Particular solutions in a convex pentagon

The vertices are A(0, 0), B(2, 0), C(7, 1), D(6, 2) and E(0, 2), anticlockwise. Enclose the lowest eigenvalues of the continuum −∇² with hard walls.

Bounds are rounded outwards (lower ones down, upper ones up), and the relative error ε is rounded up.

In polar coordinates about a corner, with θ = 0 on the next side and continuous across the polygon, write [ν] = J_ν(1.78r) sin νθ. If ν is a multiple of 180°/angle, this vanishes on both adjacent sides. The sum u of the terms below solves −∇²u = 1.78²u exactly, and is fitted to be small on the walls. Every fit starts from an accurate finite-element estimate of the level.

corner | angle | terms | r, θ at (1.8, 1) | value there
A | 90° | 2.75[2] + 1.22[4] − 0.24[6] | 2.059, 29.1° | 1.265
B | 168.69° | 0.4[1.067] + 1.05[2.134] + 1.19[3.201] + 0.47[4.268] + 0.3[5.335] | 1.020, 90.0° | 0.083
C | 56.31° | −0.54[3.197] | 5.200, 45.0° | 0.057
D | 135° | −0.11[4/3] + 0.19[8/3] − 0.4[4] + 0.1[16/3] | 4.317, 13.4° | 0.003
E | 90° | −0.77[2] + 0.6[4] | 2.059, 60.9° | −0.408

side | u at its midpoint, corner by corner | proved bound on its size along the side
AB | −0.010 + 0.096 − 0.067 = 0.019 | 0.033
BC | −0.170 + 0.049 + 0.111 = −0.010 | 0.033
CD | 0.1465 − 0.1283 − 0.0217 = −0.0035 | 0.0078
DE | −0.487 + 0.391 + 0.099 = 0.003 | 0.028
EA | 0.0455 − 0.0525 + 0.0145 = 0.0075 | 0.017

On the disc of radius 1 about (1.8, 1), the angular mean of u is 1.000 J₀(1.78r), whose square integrates to 1.000²π×1²(J₀² + J₁²), with J₀ = 0.352 and J₁ = 0.581 at the rim. So ‖u‖ ≥ 1.20. Then ε = (wall maximum)√area/‖u‖ ≤ 0.033√11/1.20 ≤ 0.092, and Moler–Payne puts a level between 1.78²/(1 ± ε), in [2.90, 3.49]. It is λ₁, since finite elements prove λ₂ ≥ 4.48. Longer sums, with the wavenumber refitted, give:

terms | relative error ε | lower | upper | time
16 | 0.10 | 2.85 | 3.49 | 0.2 s
24 | 0.00083 | 3.1607 | 3.1660 | 0.2 s
32 | 5.0×10⁻⁵ | 3.16317 | 3.16350 | 0.2 s
40 | 7.0×10⁻⁶ | 3.163314 | 3.163359 | 0.4 s
48 | 6.1×10⁻⁶ | 3.163316 | 3.163356 | 0.5 s

With one corner left out and all 32 terms placed at the others, ε is 0.039 without B (ν = 1.067), 0.0017 without D (ν = 4/3), 7.5×10⁻⁵ without E (ν = 2), 4.7×10⁻⁵ without A (ν = 2) and 4.5×10⁻⁵ without C (ν = 3.197).

Higher levels are enclosed in the same way, and numbered by finite-element bounds on their neighbours.

level | the one before ≤ | the next ≥ | ε, 48 terms | enclosure
2 | 3.17 | 5.92 | 1.9×10⁻⁵ | 4.53073 to 4.53092
3 | 4.54 | 7.61 | 0.00075 | 5.9953 to 6.0044
4 | 6.00 | 9.67 | 0.0042 | 7.699 to 7.765